Quenched free energy of a disordered Blume–Capel chain

An infinite chain has spins σ = 0, ±1. A step adds a spin, with weight x^(1 + σσ′) for its bond, times u if it is ±1 or v if it is 0. Steps are independently of type A with v = 3 or B with v = 2, equally likely, and x = 2 and u = 2 throughout. Bound γ = lim ⟨ln Z⟩/N = −βf per step.

Bounds are rounded outwards (lower ones down, upper ones up), as are the least and greatest ratios below. Gaps come from the printed numbers.

The state is the last spin, ±1 or 0. From the old state (row) to the new (column), the transfer matrices are A = [10 6; 8 6] and B = [10 4; 8 4].

By Jensen, averaging Z itself bounds γ from above: (1/2)A + (1/2)B = [10 5; 8 5] has the characteristic polynomial λ² − 15λ + 10 and top eigenvalue (15 + √185)/2 ≈ 14.3007, so γ ≤ 2.6604. Multiplying each type's matrix by some c > 0 only adds ⟨ln c⟩ to γ, but can improve this annealed bound (Morita). Annealing shifts the types' frequencies to 0.532 and 0.468, and c = (7, 8) counters that. It gives [75 37; 60 37], with eigenvalue 56 + √2581 ≈ 106.8035, and subtracting (1/2) ln 7 + (1/2) ln 8 leaves γ ≤ 2.6584. Such weights on runs of 2, 3 and 4 steps give 2.6583091, 2.6583091 and 2.6583091. From below, ln Z is convex in the entries' logarithms, so each entry may be replaced by its geometric mean: [10 4.89898; 8 4.89898] has eigenvalue 14.2094, and γ ≥ 2.6539.

End the product of matrices with the column e = (4, 3), which doesn't change γ. A step M after the k steps W multiplies Z by a weighted mean of the ratios of WMe's components to We's, whatever came earlier. So the mean logarithms of the least and greatest ratio bound γ.
k = 0: Ae = (58, 50): 29/2 to 50/3; Be = (52, 44): 13 to 44/3. So (1/2) ln(29/2) + (1/2) ln 13 ≤ γ ≤ (1/2) ln(50/3) + (1/2) ln(44/3), or 2.619 ≤ γ ≤ 2.750.
k = 1: AAe = (880, 764): 440/29 to 382/25; ABe = (784, 680): 392/29 to 68/5; BAe = (780, 664): 15 to 166/11; BBe = (696, 592): 174/13 to 148/11. So (1/4) ln(440/29) + (1/4) ln(392/29) + (1/4) ln 15 + (1/4) ln(174/13) ≤ γ ≤ (1/4) ln(382/25) + (1/4) ln(68/5) + (1/4) ln(166/11) + (1/4) ln(148/11), or 2.6564 ≤ γ ≤ 2.6626.
k = 2: AAAe = (13384, 11624): 15.209 to 15.215; AABe = (11920, 10352): 149/11 to 13.550; ABAe = (11784, 10224): 1473/98 to 1278/85; ABBe = (10512, 9120): 657/49 to 228/17; BAAe = (11856, 10096): 76/5 to 1262/83; BABe = (10560, 8992): 176/13 to 1124/83; BBAe = (10456, 8896): 1307/87 to 556/37; BBBe = (9328, 7936): 1166/87 to 496/37. The unrounded ratios give 2.65821 ≤ γ ≤ 2.65852.
k = 3: AAAAe = (203584, 176816): 15.210 to 15.212; AAABe = (181312, 157472): 13.546 to 13.548; AABAe = (179184, 155616): 15.032 to 15.033; AABBe = (159840, 138816): 13.409 to 13.410; ABAAe = (179136, 155424): 15.201 to 15.202; ABABe = (159552, 138432): 13.539 to 13.540; ABBAe = (157936, 137024): 15.024 to 15.025; ABBBe = (140896, 122240): 13.403 to 764/57; BAAAe = (180336, 153568): 289/19 to 15.211; BAABe = (160608, 136768): 13.546 to 13.547; BABAe = (158736, 135168): 15.031 to 15.033; BABBe = (141600, 120576): 295/22 to 13.410; BBAAe = (158944, 135232): 15.201 to 15.202; BBABe = (141568, 120448): 13.539 to 13.540; BBBAe = (140144, 119232): 15.024 to 15.025; BBBBe = (125024, 106368): 13.403 to 831/62. The unrounded ratios give 2.658304 ≤ γ ≤ 2.658319.

Gaps are relative to the plain annealed bound's excess over the last row's midpoint, 0.0021.
k | sequences | γ ≥ | γ ≤ | gap | time
3 | 16 | 2.658304 | 2.658319 | 0.71% | <0.01 s
4 | 32 | 2.65830882 | 2.65830952 | 0.033% | <0.01 s
5 | 64 | 2.658309029 | 2.658309063 | 0.0016% | <0.01 s

The periodic chain AB = [148 64; 128 56] grows at 2.6579 per step, below γ. Long pure stretches, with eigenvalues 8 + 2√13 and 7 + √41, give 2.6588, above γ.